Which importance score picks the best cubic operators

Example 1: oxygen difluoride, in 6-31G

Oxygen difluoride (F₂O, SMILES FOF, with its heavy atoms numbered from the left). Its nuclei are fixed at these points, in Å:
F1 0 −1.091 0.253
O 0 0 −0.569
F3 0 1.091 0.253
We keep 20 electrons in 24 localized RHF/6-31G orbitals, and freeze 6 core electrons. Filled in Hartree–Fock: 1 = s(F1), 2 = p(F1), 3 = px(F1), 4 = σ(F1–O), 5 = s(O), 6 = px(O), 7 = σ(O–F3), 8 = s(F3), 9 = p(F3), 10 = px(F3). Empty: 11 = σ*(F1–O), 12 = σ*(O–F3). Outer (empty, and beyond the valence shells): 13–16 = s, px, py, pz on F1; 17–20 = s, px, py, pz on O; 21–24 = s, px, py, pz on F3.

H is the Hamiltonian in these orbitals, defined by its integrals rounded to doubles, and E₀ is its lowest singlet energy, in this finite basis and not the continuum. Energies are in millihartree, measured from the Hartree–Fock energy, rounded to −273.37756 hartree. Hartree–Fock means the solution that our iterations reach, which need not be the lowest. Bounds are proved, rounding errors included, and other numbers are only computed. The bounds are rounded outwards, and the windows between them come from the printed numbers. A solve can stop short of its optimum, usually by under 0.1 millihartree, so two solves of the same program can differ slightly.

A lower bound L comes from a semidefinite program that writes H − L as a sum of squares, plus terms that vanish at this electron number and spin. The P, Q and G conditions supply the squares O†O in which O is a sum of terms a_p a_q (P), of terms a†_p a†_q (Q), or of terms a†_p a_q and a constant (G). The T2′ condition supplies (C + u)†(C + u) + (C + v)(C + v)†, whose three-body parts cancel. Here C is a sum of cubic terms a†_p a_q a_r, and u and v are sums of single annihilators. We use the doublet part of T2′, in which C has spin ½ and is a sum of terms E_pq a_r, where E_pq = a†_p↑ a_q↑ + a†_p↓ a_q↓. The dual program minimizes the energy over one- and two-electron density matrices that give the vanishing terms a zero mean and no allowed square a negative one. No real state need have these relaxed density matrices. A square's mean is a quadratic form in its coefficients, so each condition says that this form's matrix has no negative eigenvalue. To write it, we normal-order the terms with respect to Hartree–Fock, and count distinct products of spin-orbital operators as orthonormal.

An upper bound comes from a trial state, for which we try two or more choices of orbitals and starting point, suggested by a rough solve with T2′, and keep the most promising. Apart from the bound, we compute the state's second-order perturbation correction, from a random sample of its terms if there are too many to sum.

A selected-CI trial state of about 500,000 determinants in localized orbitals gives E₀ ≤ −397.8, and second-order perturbation theory would lower its energy by 3.2. P, Q and G give E₀ ≥ −480.4, so the window between the bounds is 82.6 wide.

The whole T2′ matrix has rows for 24³ = 13824 index triples pqr. It gives E₀ ≥ −404.1, a window of 6.3. We now start from no triples, and add them in batches. In each round every score below proposes the remaining triples that it ranks highest, we solve with each proposal, and we keep the one that gains most. The batches' sizes are drawn at random, first as 2% to 4% of all triples and then as 45% to 90% of those that we have, and rounded to one figure. We stop once we have 97% of the whole matrix's gain, or when the next batch, before rounding, would take us past 70% of its triples. The triples pqr and prq go together, with the larger of their scores. We work out the scores with energies in hartree, and add 10⁻⁷ d_p d_q d_r to break ties. Here d_p is how far the trial state's occupation of p lies from Hartree–Fock's, and Γ_ps,qr = Σ_στ ⟨a†_pσ a†_sτ a_rτ a_qσ⟩ is the two-electron density matrix.
- least change: the least of d_p, d_q and d_r.
- product: d_p d_q d_r.
- occupied indices: how many of p, q and r are occupied in Hartree–Fock.
- occupied annihilators: how many of q and r are occupied in Hartree–Fock.
- exchange: the exchange integral (pq|qp) times d_r.
- amplitudes: the sum over s of the squared first-order amplitude (pq|sr)/(|f_p − f_q| + |f_s − f_r|), with f the diagonal of the spin-averaged Fock matrix, when q and r are occupied and p and s empty or the reverse.
- relaxed Γ: the sum of Γ_ps,qr² over s in the present relaxed density matrices, for p and s different from q and r.

In order of the orbitals, d = 0.014, 0.022, 0.015, 0.069, 0.026, 0.020, 0.069, 0.014, 0.022, 0.015, 0.085, 0.085, 0.008, 0.014, 0.008, 0.011, 0.008, 0.016, 0.004, 0.007, 0.008, 0.014, 0.008, 0.011.

Before trying a change, we find the lowest and the fifth-lowest eigenvalue of the enlarged T2′ matrix at the present relaxed density matrices, in thousandths. A negative eigenvalue is a violation, and any above −0.05 is shown as 0. For each proposal we also give its two highest triples, and its commonest patterns. A pattern such as e†ff says that p is an empty valence orbital and q and r are filled, and o is outer.

Round 1, with a batch of at most 300 triples.
score | highest triples | patterns | lowest eigenvalue | fifth
least change | (12,12,12) (11,12,12) | f†fe 33%, f†ff 27%, e†ff 17% | −6.4 | −4.2
product | (12,12,12) (12,12,11) | f†fe 27%, e†fe 21%, f†ff 15% | −4.7 | −3.3
occupied indices | (7,7,7) (4,7,7) | f†ff 100% | 0 | 0
occupied annihilators | (12,7,7) (11,7,7) | f†ff 49%, e†ff 37%, o†ff 13% | −0.3 | 0
exchange | (8,12,8) (1,12,1) | f†ff 37%, o†fo 20%, o†eo 16% | −5.9 | −2.0
amplitudes | (11,4,4) (12,7,7) | o†ff 33%, f†oo 28%, f†eo 19% | −4.5 | −0.9
relaxed Γ | (4,11,11) (7,12,12) | o†ff 24%, f†eo 23%, e†ff 23% | −5.8 | −0.7
Gains (here and below, from the unrounded bounds), largest first: relaxed Γ 1.4, amplitudes 1.2, exchange 0.64, least change 0.51, product 0.20, occupied annihilators 0.01, occupied indices 0.00.
The best proposal makes 299 triples and gives E₀ ≥ −479.1, a window of 81.3.

Round 2, with a batch of at most 200 triples.
score | highest triples | patterns | lowest eigenvalue | fifth
least change | (12,12,12) (11,12,12) | f†fe 38%, f†ff 32%, e†fe 20% | −7.7 | −3.8
product | (12,12,12) (12,12,11) | f†fe 40%, e†fe 29%, f†ff 10% | −6.1 | −3.2
occupied indices | (7,7,7) (4,7,7) | f†ff 100% | −5.0 | −1.0
occupied annihilators | (11,7,7) (12,4,4) | f†ff 65%, e†ff 21%, o†ff 14% | −3.9 | −1.1
exchange | (8,12,8) (1,12,1) | f†ff 25%, o†fo 24%, o†eo 24% | −9.4 | −4.7
amplitudes | (21,8,8) (13,1,1) | f†oo 35%, o†ff 35%, f†eo 18% | −4.5 | −2.4
relaxed Γ | (7,19,12) (4,19,11) | o†ff 38%, f†eo 20%, f†oo 19% | −4.0 | −2.2
Gains, largest first: amplitudes 8.6, relaxed Γ 7.1, exchange 5.7, least change 4.9, product 3.1, occupied annihilators 2.0, occupied indices 1.9.
The best proposal makes 498 triples and gives E₀ ≥ −470.5, a window of 72.7.

Round 3, with a batch of at most 400 triples.
score | highest triples | patterns | lowest eigenvalue | fifth
least change | (12,12,12) (11,12,12) | f†ff 44%, f†fe 36%, e†fe 12% | −11.2 | −6.0
product | (12,12,12) (12,12,11) | f†fe 31%, e†fe 20%, f†ff 14% | −7.9 | −4.4
occupied indices | (7,7,7) (4,7,7) | f†ff 100% | −6.0 | −2.6
occupied annihilators | (7,7,7) (4,7,7) | f†ff 65%, e†ff 21%, o†ff 14% | −5.0 | −2.6
exchange | (8,12,8) (1,12,1) | f†ff 32%, o†fo 22%, f†fe 19% | −11.5 | −7.0
amplitudes | (12,8,6) (11,6,1) | o†ff 38%, f†eo 31%, f†oo 18% | −2.7 | −1.8
relaxed Γ | (11,5,2) (12,9,5) | o†ff 32%, f†eo 25%, e†ff 14% | −4.2 | −3.1
Gains, largest first: exchange 14.3, relaxed Γ 10.6, least change 10.4, product 8.4, amplitudes 8.2, occupied annihilators 5.2, occupied indices 4.3.
The best proposal makes 898 triples and gives E₀ ≥ −456.2, a window of 58.4.

Round 4, with a batch of at most 400 triples.
score | highest triples | patterns | lowest eigenvalue | fifth
least change | (11,12,12) (12,11,11) | f†ff 38%, f†fe 29% | −5.2 | −2.0
product | (11,12,12) (12,11,11) | f†fe 33%, e†fe 13%, f†ff 11% | −5.2 | −2.1
occupied indices | (4,7,7) (7,4,4) | f†ff 100% | −1.6 | −1.1
occupied annihilators | (4,7,7) (7,4,4) | f†ff 65%, e†ff 21%, o†ff 14% | −2.0 | −1.6
exchange | (2,3,2) (9,10,9) | o†fo 27%, f†ff 25%, f†fo 22% | −2.1 | −1.8
amplitudes | (12,8,6) (11,6,1) | o†ff 38%, f†eo 31%, f†oo 18% | −2.3 | −1.6
relaxed Γ | (11,5,2) (12,9,5) | o†ff 33%, f†eo 26%, e†ff 14% | −3.3 | −2.8
Gains, largest first: relaxed Γ 12.4, amplitudes 11.1, exchange 6.4, product 4.9, occupied annihilators 4.7, least change 4.2, occupied indices 2.4.
The best proposal makes 1298 triples and gives E₀ ≥ −443.8, a window of 46.0.

Round 5, with a batch of at most 900 triples.
score | highest triples | patterns | lowest eigenvalue | fifth
least change | (11,12,12) (12,11,11) | f†ff 43%, f†fe 22%, f†fo 12% | −5.6 | −2.6
product | (11,12,12) (12,11,11) | f†fe 20%, f†ff 18%, o†fe 11% | −6.0 | −3.2
occupied indices | (4,7,7) (7,4,4) | f†ff 97% | −3.5 | −2.2
occupied annihilators | (4,7,7) (7,4,4) | f†ff 62%, o†ff 32% | −2.4 | −1.7
exchange | (2,3,2) (9,10,9) | f†fo 25%, o†fo 24%, o†oo 17% | −4.2 | −2.3
amplitudes | (7,23,11) (4,15,12) | f†oo 42%, o†ff 38%, f†eo 18% | −1.8 | −1.2
relaxed Γ | (4,14,14) (7,22,22) | o†ff 37%, f†oo 30%, f†eo 11% | −3.4 | −2.2
Gains, largest first: exchange 13.4, relaxed Γ 12.5, product 9.9, amplitudes 8.5, occupied indices 6.3, least change 5.6, occupied annihilators 5.6.
The best proposal makes 2197 triples and gives E₀ ≥ −430.3, a window of 32.5.

Round 6, with a batch of at most 2000 triples.
score | highest triples | patterns | lowest eigenvalue | fifth
least change | (11,12,12) (12,11,11) | f†ff 30%, f†fo 21%, f†fe 12% | −5.9 | −2.7
product | (11,12,12) (12,11,11) | f†ff 18%, e†fo 15%, f†fo 14% | −6.5 | −3.1
occupied indices | (4,7,7) (7,4,4) | f†ff 38%, f†fo 33%, f†fe 13% | −3.0 | −2.4
occupied annihilators | (4,7,7) (7,4,4) | o†ff 46%, f†ff 38% | −5.8 | −2.2
exchange | (14,21,14) (22,22,21) | f†fo 22%, o†fo 19%, f†ff 11% | −4.6 | −2.8
amplitudes | (7,23,11) (4,15,12) | f†oo 50%, o†ff 35%, f†eo 12% | −1.6 | −1.3
relaxed Γ | (16,9,2) (24,9,2) | f†oo 37%, o†ff 28%, f†eo 10% | −5.2 | −2.4
Gains, largest first: relaxed Γ 16.3, exchange 15.6, occupied annihilators 12.4, product 10.9, amplitudes 9.8, least change 7.2, occupied indices 6.9.
The best proposal makes 4197 triples and gives E₀ ≥ −414.0, a window of 16.2.

Round 7, with a batch of at most 3000 triples.
score | highest triples | patterns | lowest eigenvalue | fifth
least change | (4,12,7) (7,11,4) | f†fo 27%, f†ff 24%, o†fo 12% | −2.2 | −1.7
product | (4,12,7) (7,11,4) | f†fo 23%, f†ff 15%, e†fo 13% | −2.7 | −2.1
occupied indices | (4,7,5) (5,7,4) | f†fo 59%, f†ff 24% | −2.0 | −1.5
occupied annihilators | (4,7,5) (5,7,4) | f†fo 24%, f†ff 24%, e†fo 13% | −2.3 | −1.8
exchange | (14,21,14) (22,22,21) | f†fo 22%, o†fo 22%, o†oo 13% | −2.4 | −1.8
amplitudes | (17,1,1) (17,8,8) | f†oo 18%, f†fo 17%, f†ff 12% | −2.5 | −1.8
relaxed Γ | (22,10,3) (14,10,3) | f†fo 23%, f†oo 13%, o†fo 12% | −3.0 | −2.3
Gains, largest first: relaxed Γ 8.2, exchange 7.8, product 6.2, occupied annihilators 5.9, amplitudes 5.7, least change 4.2, occupied indices 3.5.
The best proposal makes 7197 triples and gives E₀ ≥ −405.9, a window of 8.1.

So 52% of the triples gain 74.5 of the possible 76.3, or 98%.

Example 2: molecular silicon dioxide with its Si–O3 bond stretched to 1.70 Å, in 6-31G

The definitions and methods carry over from above, with every symbol now referring to this example.

Molecular silicon dioxide (O₂Si, SMILES O=[Si]=O, with its heavy atoms numbered from the left), with its Si–O3 bond stretched from 1.49 to 1.70 Å. Its nuclei are fixed at these points, in Å:
O1 0 0 1.547
Si 0 0 0.056
O3 0 0 −1.644
We keep 16 electrons in 24 localized RHF/6-31G orbitals, and freeze 14 core electrons. Filled in Hartree–Fock: 1 = sp(O1), 2 = σ(O1–Si), 3 = πx(O1–Si), 4 = πy(O1–Si), 5 = σ(Si–O3), 6 = s(O3), 7 = px(O3), 8 = py(O3). Empty: 9 = σ*(O1–Si), 10 = πx*(O1–Si), 11 = πy*(O1–Si), 12 = σ*(Si–O3). Outer (empty, and beyond the valence shells): 13–16 = s, px, py, pz on O1; 17–20 = s, px, py, pz on Si; 21–24 = s, px, py, pz on O3.

Energies are in millihartree, measured from the Hartree–Fock energy, rounded to −438.45143 hartree.

A selected-CI trial state of about 1 million determinants in localized orbitals gives E₀ ≤ −352.7, and second-order perturbation theory would lower its energy by 3.2. P, Q and G give E₀ ≥ −433.1, so the window between the bounds is 80.4 wide.

The whole T2′ matrix has rows for 24³ = 13824 index triples pqr. It gives E₀ ≥ −360.6, a window of 7.9. We now start from no triples, and add them in batches.
- trial Γ: the sum of Γ_ps,qr² over s in the trial state, for p and s different from q and r.
- discrepancy: the sum over s of the squared difference between the present relaxed Γ_ps,qr and the trial state's.

In order of the orbitals, d = 0.034, 0.039, 0.056, 0.056, 0.069, 0.026, 0.066, 0.066, 0.028, 0.094, 0.094, 0.099, 0.007, 0.012, 0.012, 0.008, 0.003, 0.002, 0.002, 0.007, 0.008, 0.014, 0.014, 0.006.

Round 1, with a batch of at most 400 triples.
score | highest triples | patterns | lowest eigenvalue | fifth
product | (12,12,12) (10,12,12) | f†fe 32%, e†fe 30%, e†ff 16% | −10.2 | −5.6
occupied annihilators | (12,5,5) (10,5,5) | f†ff 57%, e†ff 43% | −8.7 | −1.8
amplitudes | (12,5,5) (5,12,12) | f†eo 28%, o†ff 22%, e†ff 19% | −7.2 | −2.0
relaxed Γ | (8,12,11) (7,12,10) | e†ff 32%, f†ee 20%, o†ff 14% | −14.2 | −3.3
trial Γ | (7,12,10) (8,12,11) | e†ff 25%, f†ee 18%, f†eo 18% | −8.3 | −1.5
discrepancy | (7,8,7) (8,8,7) | f†ff 29%, e†ff 23%, f†fe 20% | −22.0 | −7.0
Gains (here and below, from the unrounded bounds), largest first: relaxed Γ 3.4, discrepancy 3.3, amplitudes 2.3, trial Γ 1.3, occupied annihilators 0.98, product 0.71.
The best proposal makes 399 triples and gives E₀ ≥ −429.7, a window of 77.0.

Round 2, with a batch of at most 200 triples.
score | highest triples | patterns | lowest eigenvalue | fifth
product | (12,12,12) (10,12,12) | e†fe 36%, f†fe 34%, e†ee 14% | −11.4 | −3.7
occupied annihilators | (11,7,5) (10,8,5) | f†ff 72%, e†ff 28% | −10.6 | −5.2
amplitudes | (3,14,10) (4,15,11) | f†eo 56%, o†ff 26%, f†oo 14% | −4.7 | −2.6
relaxed Γ | (8,12,12) (7,12,12) | f†eo 33%, e†ff 22%, o†ff 20% | −6.6 | −2.9
trial Γ | (8,22,11) (7,22,11) | f†eo 49%, o†ff 15% | −4.2 | −2.2
discrepancy | (7,8,7) (8,8,7) | f†ff 51%, f†fe 26%, e†fe 18% | −15.2 | −8.6
Gains, largest first: relaxed Γ 5.6, amplitudes 5.2, discrepancy 5.0, occupied annihilators 3.3, trial Γ 3.2, product 3.1.
The best proposal makes 599 triples and gives E₀ ≥ −424.1, a window of 71.4.

Round 3, with a batch of at most 400 triples.
score | highest triples | patterns | lowest eigenvalue | fifth
product | (12,12,12) (10,12,12) | f†fe 36%, e†fe 25%, f†ff 14% | −17.1 | −11.9
occupied annihilators | (11,7,5) (10,8,5) | f†ff 85%, e†ff 15% | −14.4 | −8.8
amplitudes | (6,21,21) (3,16,10) | f†eo 46%, o†ff 25%, f†oo 24% | −5.8 | −2.3
relaxed Γ | (1,14,14) (1,15,15) | f†eo 35%, o†ff 26%, f†oo 16% | −8.7 | −3.7
trial Γ | (4,16,11) (3,16,10) | f†eo 34%, o†ff 18%, f†fo 10% | −6.6 | −2.6
discrepancy | (7,8,7) (8,8,7) | f†fe 30%, f†ff 30%, e†fe 20% | −21.7 | −14.5
Gains, largest first: discrepancy 13.7, relaxed Γ 8.9, amplitudes 7.5, product 7.4, occupied annihilators 6.8, trial Γ 6.2.
The best proposal makes 999 triples and gives E₀ ≥ −410.5, a window of 57.8.

Round 4, with a batch of at most 700 triples.
score | highest triples | patterns | lowest eigenvalue | fifth
product | (10,12,12) (11,12,12) | f†fe 36%, f†ff 28%, e†fe 14% | −9.2 | −5.9
occupied annihilators | (11,7,5) (10,8,5) | f†ff 56%, o†ff 33%, e†ff 11% | −4.3 | −3.2
amplitudes | (6,21,21) (3,16,10) | f†eo 41%, o†ff 30%, f†oo 24% | −7.4 | −3.8
relaxed Γ | (6,21,21) (18,7,5) | f†eo 30%, o†ff 29%, f†oo 19% | −7.1 | −3.9
trial Γ | (4,16,11) (3,16,10) | f†eo 33%, o†ff 21%, f†oo 12% | −5.9 | −3.1
discrepancy | (19,8,5) (18,7,5) | o†ff 27%, f†oo 19%, f†eo 17% | −9.0 | −4.9
Gains, largest first: relaxed Γ 14.3, amplitudes 12.3, discrepancy 12.0, trial Γ 11.7, occupied annihilators 6.1, product 5.3.
The best proposal makes 1699 triples and gives E₀ ≥ −396.2, a window of 43.5.

Round 5, with a batch of at most 2000 triples.
score | highest triples | patterns | lowest eigenvalue | fifth
product | (10,12,12) (11,12,12) | f†ff 19%, f†fe 16%, o†fe 12% | −10.5 | −7.8
occupied annihilators | (11,7,5) (10,8,5) | o†ff 23%, f†ff 20%, f†fe 16% | −8.9 | −7.2
amplitudes | (10,4,4) (11,3,3) | f†oo 37%, o†ff 15%, f†eo 15% | −9.0 | −6.9
relaxed Γ | (10,8,4) (15,8,3) | f†oo 23%, o†ff 13%, o†fe 12% | −10.9 | −7.8
trial Γ | (1,14,12) (1,15,12) | f†oo 20%, o†ff 12%, f†eo 12% | −10.0 | −6.6
discrepancy | (10,8,4) (11,7,3) | f†fo 19%, f†oo 16%, o†fe 13% | −10.9 | −8.4
Gains, largest first: discrepancy 18.6, relaxed Γ 17.6, trial Γ 17.3, occupied annihilators 13.3, product 12.8, amplitudes 8.7.
The best proposal makes 3698 triples and gives E₀ ≥ −377.6, a window of 24.9.

Round 6, with a batch of at most 2000 triples.
score | highest triples | patterns | lowest eigenvalue | fifth
product | (10,12,11) (11,12,10) | f†fo 20%, e†fo 17%, o†fe 12% | −2.2 | −1.8
occupied annihilators | (11,7,5) (10,8,5) | f†fo 30%, e†fo 21%, o†fe 14% | −1.9 | −1.3
amplitudes | (1,15,12) (1,14,12) | f†oo 21%, e†fo 13%, f†eo 11% | −2.0 | −1.9
relaxed Γ | (1,15,12) (1,14,12) | f†oo 16%, e†fo 15%, f†fo 15% | −3.2 | −2.4
trial Γ | (1,14,12) (1,15,12) | e†fo 15%, f†oo 15%, f†fo 15% | −3.0 | −2.3
discrepancy | (22,10,6) (23,11,6) | o†fo 16%, e†fo 13%, f†fo 11% | −4.2 | −3.2
Gains, largest first: discrepancy 12.9, relaxed Γ 8.7, trial Γ 8.7, product 5.3, amplitudes 4.8, occupied annihilators 4.5.
The best proposal makes 5698 triples and gives E₀ ≥ −364.7, a window of 12.0.

Round 7, with a batch of at most 3000 triples.
score | highest triples | patterns | lowest eigenvalue | fifth
product | (10,12,11) (11,12,10) | f†fo 25%, e†fo 13% | −1.4 | −0.7
occupied annihilators | (11,7,5) (10,8,5) | o†fo 32%, f†fo 29%, e†fo 14% | −1.4 | −0.6
amplitudes | (7,21,12) (8,21,12) | f†fo 24%, e†fo 12% | −1.4 | −0.7
relaxed Γ | (7,22,15) (8,23,14) | o†fo 31%, f†fo 17%, o†eo 11% | −1.7 | −1.2
trial Γ | (8,23,14) (7,22,15) | o†fo 28%, f†fo 17%, o†eo 12% | −1.6 | −1.2
discrepancy | (22,4,4) (23,3,3) | o†fo 34%, f†fo 12%, o†eo 11% | −1.8 | −1.3
Gains, largest first: discrepancy 3.6, relaxed Γ 3.5, trial Γ 3.4, product 1.9, occupied annihilators 1.9, amplitudes 1.8.
The best proposal makes 8697 triples and gives E₀ ≥ −361.1, a window of 8.4.

So 63% of the triples gain 72.0 of the possible 72.5, or 99%.

Example 3: thiazyl fluoride with its N–S–F angle at 180°, in 6-31G

The definitions and methods carry over from above, with every symbol now referring to this example.

Thiazyl fluoride (FNS, SMILES N#SF), with its N–S–F angle set to 180°. Its nuclei are fixed at these points, in Å:
N 1.007 −1.245 0
S 0.114 −0.141 0
F −0.986 1.219 0
We keep 18 electrons in 24 localized RHF/6-31G orbitals, and freeze 14 core electrons. Filled in Hartree–Fock: 1 = sp(N), 2 = σ(N–S), 3 = π(N–S), 4 = πz(N–S), 5 = s(S), 6 = s(F), 7 = p(F), 8 = p′(F), 9 = pz(F). Empty: 10 = σ*(N–S), 11 = π*(N–S), 12 = πz*(N–S). Outer (empty, and beyond the valence shells): 13–16 = s, px, py, pz on N; 17–20 = s, px, py, pz on S; 21–24 = s, px, py, pz on F.

Energies are in millihartree, measured from the Hartree–Fock energy, rounded to −551.03665 hartree.

A selected-CI trial state of about 500,000 determinants in localized orbitals gives E₀ ≤ −359.0, and second-order perturbation theory would lower its energy by 5.6. P, Q and G give E₀ ≥ −457.7, so the window between the bounds is 98.7 wide.

The whole T2′ matrix has rows for 24³ = 13824 index triples pqr. It gives E₀ ≥ −370.4, a window of 11.4. We now start from no triples, and add them in batches.
- least change: the least of d_p, d_q and d_r.
- median change: the median of d_p, d_q and d_r.
- integrals: the sum of (pq|sr)² over s ≠ r.
- discrepancy: the sum over s of the squared difference between the present relaxed Γ_ps,qr and the trial state's.
- eigenvectors: the squared coefficient of the triple in the ten lowest eigenvectors of the whole T2′ matrix at the present relaxed density matrices, each weighted by the size of its eigenvalue, and averaged over pqr and prq.
- weighted eigenvectors: the triple's diagonal element in the whole T2′ matrix at the present relaxed density matrices, times its squared coefficient in the ten lowest eigenvectors, each weighted by the size of its eigenvalue, and averaged over pqr and prq.

In order of the orbitals, d = 0.029, 0.025, 0.085, 0.085, 0.030, 0.011, 0.026, 0.047, 0.047, 0.041, 0.123, 0.123, 0.007, 0.006, 0.007, 0.005, 0.010, 0.004, 0.004, 0.005, 0.008, 0.013, 0.013, 0.014.

Round 1, with a batch of at most 500 triples.
score | highest triples | patterns | lowest eigenvalue | fifth
least change | (12,12,12) (11,12,12) | f†fe 30%, f†ff 24%, e†fe 18% | −12.6 | −6.4
median change | (12,12,12) (11,12,12) | e†eo 19%, e†fe 16%, f†fe 14% | −12.0 | −4.9
integrals | (6,8,6) (6,9,6) | f†fo 18%, o†fo 16%, f†fe 12% | −6.1 | −5.4
relaxed Γ | (3,12,11) (4,12,11) | o†ff 23%, e†ff 22%, f†eo 17% | −10.5 | −4.8
discrepancy | (5,7,5) (7,7,5) | f†ff 55%, e†ff 12% | −11.1 | −5.1
eigenvectors | (4,12,4) (3,11,3) | f†fe 35%, f†ff 27%, e†fe 10% | −17.1 | −12.4
weighted eigenvectors | (3,11,11) (4,12,12) | e†ff 21%, f†eo 18%, f†fe 16% | −19.1 | −12.8
Gains (here and below, from the unrounded bounds), largest first: weighted eigenvectors 11.3, relaxed Γ 7.7, eigenvectors 6.6, integrals 3.0, discrepancy 2.7, least change 1.1, median change 0.76.
The best proposal makes 500 triples and gives E₀ ≥ −446.5, a window of 87.5.

Round 2, with a batch of at most 400 triples.
score | highest triples | patterns | lowest eigenvalue | fifth
least change | (3,4,4) (4,4,3) | f†fe 34%, f†ff 30%, e†fe 18% | −7.2 | −3.6
median change | (8,12,12) (12,12,8) | e†eo 24%, f†fe 13%, o†ee 12% | −5.2 | −2.9
integrals | (6,8,6) (6,9,6) | f†fo 23%, o†fo 21%, o†eo 12% | −9.6 | −3.5
relaxed Γ | (11,9,8) (12,9,8) | o†ff 33%, f†eo 29%, f†oo 16% | −7.4 | −5.4
discrepancy | (9,9,7) (8,8,7) | f†ff 59%, o†ff 13% | −9.9 | −6.4
eigenvectors | (1,9,1) (1,8,1) | f†ff 33%, f†fe 32% | −10.6 | −7.0
weighted eigenvectors | (9,24,24) (8,23,23) | f†eo 29%, f†ff 19%, f†oo 15% | −12.8 | −8.1
Gains, largest first: weighted eigenvectors 12.7, relaxed Γ 11.9, integrals 11.1, eigenvectors 8.6, discrepancy 8.5, least change 3.3, median change 3.3.
The best proposal makes 899 triples and gives E₀ ≥ −433.8, a window of 74.8.

Round 3, with a batch of at most 700 triples.
score | highest triples | patterns | lowest eigenvalue | fifth
least change | (3,4,4) (4,3,3) | f†ff 38%, f†fe 34%, e†fe 13% | −7.9 | −3.4
median change | (12,24,12) (24,12,12) | e†fo 14%, o†fe 13%, e†eo 12% | −3.7 | −2.8
integrals | (6,8,6) (6,9,6) | f†fo 25%, o†fo 20%, o†oo 13% | −7.5 | −4.9
relaxed Γ | (12,9,8) (11,9,8) | o†ff 42%, f†eo 20%, f†oo 16% | −6.8 | −4.4
discrepancy | (8,8,7) (9,9,7) | f†ff 26%, o†ff 25%, f†fo 22% | −9.0 | −5.0
eigenvectors | (7,7,1) (6,6,4) | f†ff 27%, f†fe 19%, f†fo 12% | −11.7 | −6.8
weighted eigenvectors | (7,7,1) (9,9,5) | f†ff 17%, f†fe 14%, f†eo 14% | −12.7 | −7.3
Gains, largest first: weighted eigenvectors 19.3, integrals 17.4, relaxed Γ 16.7, discrepancy 14.4, eigenvectors 11.5, least change 5.1, median change 4.0.
The best proposal makes 1599 triples and gives E₀ ≥ −414.5, a window of 55.5.

Round 4, with a batch of at most 1000 triples.
score | highest triples | patterns | lowest eigenvalue | fifth
least change | (3,4,4) (4,3,3) | f†ff 29%, f†fe 18%, f†fo 12% | −3.2 | −1.8
median change | (12,24,12) (24,12,12) | f†fo 20%, o†fe 14%, e†fo 14% | −2.8 | −1.9
integrals | (6,8,6) (6,9,6) | o†fo 25%, f†fo 21%, o†oo 14% | −4.2 | −3.4
relaxed Γ | (10,9,7) (15,1,1) | o†ff 36%, f†oo 28%, f†eo 10% | −4.2 | −2.9
discrepancy | (6,11,6) (6,12,6) | o†ff 29%, f†fo 22%, f†oo 17% | −4.9 | −3.6
eigenvectors | (6,6,2) (24,24,8) | o†fo 17%, o†eo 17%, f†fo 16% | −5.4 | −4.2
weighted eigenvectors | (11,6,6) (6,6,2) | f†fo 18%, o†ff 17%, f†oo 14% | −6.0 | −5.0
Gains, largest first: weighted eigenvectors 17.2, integrals 17.1, relaxed Γ 14.2, discrepancy 13.5, eigenvectors 13.1, median change 4.8, least change 4.1.
The best proposal makes 2599 triples and gives E₀ ≥ −397.3, a window of 38.3.

Round 5, with a batch of at most 1000 triples.
score | highest triples | patterns | lowest eigenvalue | fifth
least change | (11,9,4) (9,11,3) | f†ff 24%, f†fo 17%, f†fe 15% | −1.3 | −0.9
median change | (10,12,11) (11,12,10) | f†fo 18%, f†ff 14%, o†fe 14% | −1.4 | −0.7
integrals | (6,8,6) (6,9,6) | o†fo 28%, o†oo 18%, f†fo 18% | −3.1 | −2.3
relaxed Γ | (10,12,2) (10,8,2) | o†ff 34%, f†oo 31% | −2.2 | −1.4
discrepancy | (6,12,6) (2,12,2) | o†ff 32%, f†fo 24%, f†oo 17% | −2.1 | −1.6
eigenvectors | (17,18,5) (6,12,6) | o†fo 36%, o†eo 23%, e†fo 15% | −3.6 | −3.0
weighted eigenvectors | (16,1,1) (9,8,8) | o†fe 12%, o†ff 12%, f†fo 11% | −3.8 | −2.9
Gains, largest first: integrals 12.9, weighted eigenvectors 12.0, eigenvectors 10.6, relaxed Γ 8.3, discrepancy 7.8, least change 2.7, median change 2.3.
The best proposal makes 3598 triples and gives E₀ ≥ −384.4, a window of 25.4.

Round 6, with a batch of at most 2000 triples.
score | highest triples | patterns | lowest eigenvalue | fifth
least change | (11,9,4) (9,11,3) | f†fo 20%, f†ff 20%, f†fe 11% | −1.6 | −1.0
median change | (10,12,11) (11,12,10) | f†fo 21%, o†fe 14%, e†fo 14% | −1.9 | −1.0
integrals | (10,15,14) (15,14,10) | o†fo 19%, o†oo 17%, f†fo 13% | −1.9 | −1.5
relaxed Γ | (10,8,2) (14,4,1) | f†oo 35%, o†ff 26%, f†fo 10% | −1.8 | −1.2
discrepancy | (6,6,1) (11,9,4) | f†oo 31%, o†ff 25%, f†fo 16% | −2.0 | −1.2
eigenvectors | (21,24,12) (10,24,9) | o†fo 32%, o†eo 19%, e†fo 14% | −2.4 | −1.8
weighted eigenvectors | (16,1,1) (12,10,5) | o†ff 14%, f†fo 14%, e†fo 12% | −3.1 | −2.1
Gains, largest first: weighted eigenvectors 9.0, relaxed Γ 8.5, discrepancy 8.1, integrals 7.2, eigenvectors 5.4, median change 4.7, least change 3.8.
The best proposal makes 5598 triples and gives E₀ ≥ −375.4, a window of 16.4.

Round 7, with a batch of at most 3000 triples.
score | highest triples | patterns | lowest eigenvalue | fifth
least change | (3,9,9) (10,12,11) | f†fo 23%, o†fo 16% | −0.7 | −0.4
median change | (10,12,11) (11,12,10) | f†fo 32%, o†fo 10% | −0.6 | −0.5
integrals | (10,15,14) (15,14,10) | o†fo 27%, o†oo 21%, f†fo 15% | −0.9 | −0.7
relaxed Γ | (16,9,1) (10,6,3) | f†fo 23%, f†oo 21%, o†fo 21% | −0.9 | −0.7
discrepancy | (23,6,5) (15,6,5) | o†fo 27%, f†fo 23%, f†oo 19% | −0.9 | −0.7
eigenvectors | (10,13,1) (10,14,1) | o†fo 44%, o†oo 26%, o†eo 11% | −1.0 | −0.8
weighted eigenvectors | (13,3,2) (8,15,8) | o†fo 33%, f†fo 13%, o†oo 12% | −1.1 | −0.9
Gains, largest first: weighted eigenvectors 4.1, relaxed Γ 3.9, discrepancy 3.9, integrals 3.5, eigenvectors 2.8, median change 2.5, least change 2.4.
The best proposal makes 8598 triples and gives E₀ ≥ −371.2, a window of 12.2.

So 62% of the triples gain 86.5 of the possible 87.3, or 99%.